Three charges in a plane, odd under reflection: bounding the mean inverse distance of particle 2 from particle 3 from both sides by a moment bootstrap

Particles 1 and 2 move in the xy plane with masses 1 and 4 and charges −1 and −1, around a fixed particle 3 of charge 1.5. The distances of 1 and 2 from 3 are a and b, and from each other u. Throughout, ∇² stands for Σ∇ᵢ²/mᵢ and ∇f·∇g for Σ∇ᵢf·∇ᵢg/mᵢ, summed over the moving particles. E is the lowest level with orbital angular momentum 0 whose spatial wave function is odd under y → −y. In units with ħ = 1, in which the Coulomb energy of unit charges at unit distance is 1,
  H = −∇²/2 + V, with V = −3/(2a) − 3/(2b) + 1/u.
Take it as known from a trial state that E ≤ −2.0583. The trial state's other means are not bounds, however. The task is to bound the mean inverse distance of particle 2 from particle 3 in the exact state, without a basis set.

The configurations are |a − b| ≤ u ≤ a + b. The cosines of the triangle's angles at 1, 2 and 3 are c₁ = (a² + u² − b²)/(2au), c₂ = (b² + u² − a²)/(2bu) and c = (a² + b² − u²)/(2ab). The Cartesian coordinates x₁, y₁, x₂, y₂ are measured from 3. The lowest state is unique and has no nodes beyond those that its symmetry forces, so it is χ times a function of a, b and u, where χ = x₁y₂ − y₁x₂. As ∇²χ = 0, ∇²(χf) = χΔf, where Δf = ∇²f + 2∇χ·∇f/χ. Then
  |∇a|² = 1, |∇b|² = 1/4, |∇u|² = 5/4, ∇a·∇b = 0, ∇a·∇u = c₁, ∇b·∇u = c₂/4, Δa = 3/a, Δb = 3/(4b), Δu = 15/(4u).
The quantity to bound is the mean of O = 1/b. In the trial state, which comes from a large variational calculation, this mean is about 2.66 (computed).

Let ψ be the lowest state, ⟨X⟩ the mean of X with weight |ψ|², and g = ∇ ln(ψ/χ). For any function f, ⟨f(H − E)⟩ = 0, which after integrating by parts reads
  ⟨f|g|²/2 + f(V − E) − Δf/4⟩ = 0.
For any vector field Y, integrating by parts gives
  ⟨Y·g + div Y/2⟩ = 0,
where div includes the weight |χ|², so that div(h∇v) = ∇h·∇v + hΔv. Here Y and ∇f must stay bounded near the charges, have no jumps, and grow at most like a power, so that no boundary term is left. The bootstrap keeps a few of these identities, forgets that they come from a wave function, and allows any probability distribution of the configuration and of g that satisfies them. The bound is the most extreme mean of any allowed distribution. An identity that this distribution already satisfies can't improve it alone. One that it violates may not either, if other distributions tie with it. To prove a bound, add the identities with multipliers, so that f and Y become sums, and κ multiplies the virial theorem, ⟨|g|²/2 − V′/2⟩ = 0, where V′ is the derivative of V with respect to a dilation, which multiplies each term by its degree in length. Completing the square in g gives
  ⟨f(V − E) − κV′/2 − Δf/4 + div Y/2 − |Y|²/(2(f + κ))⟩ ≤ 0, provided that f ≥ 0 and f + κ ≥ 0.
As f ≥ 0, this stays true with E raised to −2.0583. Call the function in these brackets U. Then if O + U ≥ C everywhere, ⟨O⟩ ≥ C, and if O − U ≤ C everywhere, ⟨O⟩ ≤ C. “Proved” means that this was verified rigorously for all configurations by Bernstein subdivision. Proved bounds are rounded outwards. Limits are for ε → 0⁺, and a vanishing probability can still add to a mean that is large there. The distributions are rounded, so they meet even the kept identities only to within about 3% of their terms.

Each round scans a list of 26 simple identities for single additions, taking each f with its matching Y. It also looks for groups, by adding all the identities up to some degree and, if they gain, dropping the least useful in turn. It sets aside additions that gain too little, are numerically doubtful, or would bring more than 8 new identities or 18 in all. Of the rest it keeps the one with the largest estimate of ln(old gap/new gap)/(n + 1), even if another has a better bound. Here n is the number of identities added, and the gap is to the trial state's mean of O. Any other additions shown are picked afterwards, and only if their bounds are worse and don't nearly tie. The tests on the distributions also come afterwards, and play no part in the choice.

First the lower bound. Start with (1), (2) and (3):
  (1) f = 1: ⟨|g|²⟩/2 − 3⟨1/a⟩/2 − 3⟨1/b⟩/2 + ⟨1/u⟩ − E = 0.
  (2) Y = ∇a: ⟨∇a·g⟩ + 3⟨1/a⟩/2 = 0.
  (3) Y = ∇b: ⟨∇b·g⟩ + 3⟨1/b⟩/8 = 0.
With f = 1.4 and Y = 1.42∇a + 3∇b, ⟨O⟩ ≥ 1.35 is proved.
The allowed distribution with the smallest ⟨O⟩ is about this one (computed), which no wave function has:
  probability 1 at a = 1/ε + 1, b = 1, u = 1/ε (particle 1 far away, in line on the same side of 3), with g = −1.01∇a − 2.14∇b
  probability 0.67ε at a = ε, b = 1 + ε, u = 1 (particle 1 at 3, in line on the same side of 3), with g = −1.01∇a − 2.14∇b
  probability 0.41ε at a = 1 + ε, b = ε, u = 1 (particle 2 at 3, in line on the same side of 3), with g = −1.01∇a − 2.14∇b

Round 1. Some of the candidate identities, tested on this distribution with E = −2.0583:
  (4) f = b: ⟨b|g|²⟩/2 − 3⟨1/b⟩/16 − 3/2 − 3⟨b/a⟩/2 + ⟨b/u⟩ − E⟨b⟩ = 0.
    Here the left side is 1.08 − 0.26 − 1.50 − 1.01 + 0 + 2.06 ≈ 0.37.
  (5) Y = b∇a: ⟨b∇a·g⟩ + 3⟨b/a⟩/2 = 0.
    Here the left side is −1.01 + 1.01 ≈ 0.00.
  (6) Y = b∇b: ⟨b∇b·g⟩ + 1/2 = 0.
    Here the left side is −0.535 + 0.500 ≈ −0.035.
  (7) f = a: ⟨a|g|²⟩/2 − 3⟨1/a⟩/4 − 3/2 − 3⟨a/b⟩/2 + ⟨a/u⟩ − E⟨a⟩ = 0.
    Here the left side tends to +∞.
  (8) Y = a∇a: ⟨a∇a·g⟩ + 2 = 0.
    Here the left side tends to −∞.
  (9) Y = a∇b: ⟨a∇b·g⟩ + 3⟨a/b⟩/8 = 0.
    Here the left side tends to −∞.
  (10) f = u: ⟨u|g|²⟩/2 − 15⟨1/u⟩/16 + 1 − 3⟨u/a⟩/2 − 3⟨u/b⟩/2 − E⟨u⟩ = 0.
    Here the left side tends to +∞.
  (11) Y = u∇b: ⟨u∇b·g⟩ + 3⟨u/b⟩/8 + ⟨c₂⟩/8 = 0.
    Here the left side tends to −∞.
  (12) The virial theorem, from ⟨[H, G]⟩ = 0 for the generator G of dilations: ⟨|g|²⟩/2 − 3⟨1/a⟩/4 − 3⟨1/b⟩/4 + ⟨1/u⟩/2 = 0.
    Here the left side is 1.08 − 0.50 − 1.06 + 0 ≈ −0.48.
  (13) Y = ∇u: ⟨∇u·g⟩ + 15⟨1/u⟩/8 = 0.
    Here the left side is −0.475 + 0 ≈ −0.475.
Adding identities to those kept so far would give (computed):
  (4), (5) and (6): ⟨O⟩ ≥ 1.74
  (7), (8) and (9): no gain (meaning under about 1% of what is left to gain)
  (12): ⟨O⟩ ≥ 1.69
  (4), (5), (8), (10), (11) and (12): ⟨O⟩ ≥ 2.36
  (13): no gain
Keep (4), (5), (8), (10), (11) and (12). Leaving one of them out would give, for example (computed):
  (4), (5), (8), (10) and (11) alone: ⟨O⟩ ≥ 2.08
  (4), (5), (10), (11) and (12) alone: ⟨O⟩ ≥ 2.27
With f = 1.64 + 0.134b + 0.205u, Y = (1.1 − 0.07a + 0.34b)∇a + (2 + 0.82u)∇b and κ = −1.1, ⟨O⟩ ≥ 2.35 is proved.

Round 2. Some of the candidate identities:
  (14) Y = u∇u: ⟨u∇u·g⟩ + 5/2 = 0.
  (15) Y = u∇a: ⟨u∇a·g⟩ + 3⟨u/a⟩/2 + ⟨c₁⟩/2 = 0.
  (16) f = b²: ⟨b²|g|²⟩/2 − 1/2 − 3⟨b²/a⟩/2 + ⟨b²/u⟩ − 3⟨b⟩/2 − E⟨b²⟩ = 0.
  (17) Y = b²∇a: ⟨b²∇a·g⟩ + 3⟨b²/a⟩/2 = 0.
  (18) Y = b²∇b: ⟨b²∇b·g⟩ + 5⟨b⟩/8 = 0.
Adding identities to those kept so far would give (computed):
  (14): no gain
  (6), (9) and (15): ⟨O⟩ ≥ 2.493
  (16), (17) and (18): ⟨O⟩ ≥ 2.424
  (13): ⟨O⟩ ≥ 2.371
Keep (6), (9) and (15). Leaving one of them out would give, for example (computed):
  (9) and (15) alone: ⟨O⟩ ≥ 2.441
  (6) and (15) alone: ⟨O⟩ ≥ 2.446
With f = 0.93 + 1.23b + 0.325u, Y = (0.5 − 0.63a + 0.93b + 0.7u)∇a + (−0.01 + 0.4a + 4.5b + 0.9u)∇b and κ = −0.9, ⟨O⟩ ≥ 2.484 is proved.
The allowed distribution with the smallest ⟨O⟩ is about this one (computed), which no wave function has:
  probability 0.536 at a = 4.59, b = 0.51, u = 4.08 (in line on the same side of 3), with g = −0.47∇a − 3.93∇b
  probability 0.44 at a = 1.82, b = 0.31, u = 2.13 (in line on opposite sides of 3), with g = −∇a − 3.65∇b
  probability 0.024 at a = 0.29, b = 1.66, u = 1.37 (in line on the same side of 3), with g = −1.12∇a − 3.5∇b
  probability 0.85ε² at a = 1/ε + ε, b = ε, u = 1/ε (particle 2 at 3, particle 1 far away, in line on the same side of 3), with g = −0.22∇a − 4∇b
  probability 0.091ε² at a = 1/ε, b = 1/ε² + 1/ε, u = 1/ε² (both far away, in line on the same side of 3), with g = −1.05∇a − 3.47∇b
  probability 0.047ε² at a = ε², b = ε + ε², u = ε (both at 3, in line on the same side of 3), with g = −16.7∇a + 0.33∇b

Round 3. Some of the candidate identities, tested on this distribution with E = −2.0583:
  (13) as above.
    Here the left side is −0.561 + 0.666 ≈ 0.105.
  (14) as above.
    Here the left side is −0.65 + 2.50 ≈ 1.85.
  (16) as above.
    Here the left side tends to +∞.
  (17) as above.
    Here the left side tends to −∞.
  (7) as above.
    Here the left side is 6.8 − 0.4 − 1.5 − 12.4 + 1.0 + 6.7 ≈ 0.2.
  (19) f = a²: ⟨a²|g|²⟩/2 − 2 − 3⟨a²/b⟩/2 + ⟨a²/u⟩ − 3⟨a⟩/2 − E⟨a²⟩ = 0.
    Here the left side tends to −∞.
  (20) Y = a²∇a: ⟨a²∇a·g⟩ + 5⟨a⟩/2 = 0.
    Here the left side is −7.05 + 8.17 ≈ 1.12.
  (21) Y = a²∇b: ⟨a²∇b·g⟩ + 3⟨a²/b⟩/8 = 0.
    Here the left side tends to +∞.
Adding identities to those kept so far would give (computed):
  (13): ⟨O⟩ ≥ 2.496
  (14): ⟨O⟩ ≥ 2.507
  (7): no gain
  (14), (16) and (17): ⟨O⟩ ≥ 2.539
  (19), (20) and (21): no gain
Keep (14), (16) and (17). Leaving one of them out would give, for example (computed):
  (16) and (17) alone: ⟨O⟩ ≥ 2.525
With f = 0.819 + 1.52b + 0.39u + 0.03b², Y = (0.42 − 0.61a + 1.26b + 0.66u + 0.05b²)∇a + (−0.2 + 0.36a + 6b + 1.2u)∇b + 0.016u∇u and κ = −0.8, ⟨O⟩ ≥ 2.535 is proved.
One more round was tried, but did not end in a better proved bound.

Now the upper bound. Start with (1), (2) and (3).
With f = 1.33 and Y = 1.33∇a + 8∇b, ⟨O⟩ ≤ 3.95 is proved.
The allowed distribution with the largest ⟨O⟩ is about this one (computed), which no wave function has:
  probability 1 at a = 1/ε + 1, b = 1, u = 1/ε (particle 1 far away, in line on the same side of 3), with g = −∇a − 6.02∇b
  probability 2.9ε at a = 1 + ε, b = ε, u = 1 (particle 2 at 3, in line on the same side of 3), with g = −∇a − 6.02∇b
  probability 0.67ε at a = ε, b = 1 + ε, u = 1 (particle 1 at 3, in line on the same side of 3), with g = −∇a − 6.02∇b

Round 1. Some of the candidate identities, tested on this distribution with E = −2.0583:
  (4) as above.
    Here the left side is 5.03 − 0.73 − 1.50 − 1.01 + 0 + 2.06 ≈ 3.85.
  (5) as above.
    Here the left side is −1.00 + 1.01 ≈ 0.01.
  (6) as above.
    Here the left side is −1.51 + 0.50 ≈ −1.01.
  (12) as above.
    Here the left side is 5.03 − 0.50 − 2.93 + 0 ≈ 1.60.
  (13) as above.
    Here the left side is 0.505 + 0 ≈ 0.505.
Adding identities to those kept so far would give (computed):
  (4), (5) and (6): no gain
  (12): ⟨O⟩ ≤ 2.82
  (13): no gain
Keep (12). With f = 0.008, Y = 0.61∇a + 5.1∇b and κ = 1.2, ⟨O⟩ ≤ 2.829 is proved.

Round 2. Adding identities to those kept so far would give (computed):
  (13): no gain
  (4), (5) and (6): no gain
  (4), (7), (9), (13) and (15): ⟨O⟩ ≤ 2.711
Keep (4), (7), (9), (13) and (15). Leaving one of them out would give, for example (computed):
  (4), (7), (9) and (15) alone: ⟨O⟩ ≤ 2.722
With f = 0.001 + 0.174a + 0.015b, Y = (0.74 + 0.02u)∇a + (5.28 + 0.7a)∇b − 0.018∇u and κ = 1.3, ⟨O⟩ ≤ 2.714 is proved.
The allowed distribution with the largest ⟨O⟩ is about this one (computed), which no wave function has:
  probability 0.514 at a = 6.86, b = 0.27, u = 6.59 (in line on the same side of 3), with g = −0.35∇a − 4.03∇b + 0.0072∇u
  probability 0.47 at a = 5.29, b = 0.73, u = 6.02 (in line on opposite sides of 3), with g = −0.39∇a − 4.02∇b + 0.0081∇u
  probability 0.016 at a = 0.4, b = 3.4, u = 3 (in line on the same side of 3), with g = −0.56∇a − 3.91∇b + 0.013∇u
  probability 0.18ε² at a = ε + ε², b = ε², u = ε (both at 3, in line on the same side of 3), with g = −0.57∇a − 4.06∇b + 0.014∇u
  probability 0.035ε² at a = ε², b = ε + ε², u = ε (both at 3, in line on the same side of 3), with g = −0.57∇a − 4.06∇b + 0.014∇u

Round 3. Some of the candidate identities, tested on this distribution with E = −2.0583:
  (10) as above.
    Here the left side is 13.1 − 0.2 + 1.0 − 1.7 − 24.7 + 12.9 ≈ 0.4.
  (14) as above.
    Here the left side is −1.68 + 2.50 ≈ 0.82.
  (6) as above.
    Here the left side is −0.537 + 0.500 ≈ −0.037.
  (8) as above.
    Here the left side is −2.16 + 2.00 ≈ −0.16.
Adding identities to those kept so far would give (computed):
  (10) and (14): ⟨O⟩ ≤ 2.701
  (6): ⟨O⟩ ≤ 2.710
  (8): ⟨O⟩ ≤ 2.709
Keep (10) and (14). Leaving one of them out would give, for example (computed):
  (10) alone: ⟨O⟩ ≤ 2.703
  (14) alone: ⟨O⟩ ≤ 2.709
With f = 0.236a + 0.011b + 0.014u, Y = (0.75 + 0.036u)∇a + (5.21 + a)∇b + (0.005u − 0.052)∇u and κ = 1.26, ⟨O⟩ ≤ 2.702 is proved.
One more round was tried, but did not end in a better proved bound.

Together, 2.535 ≤ ⟨O⟩ ≤ 2.702.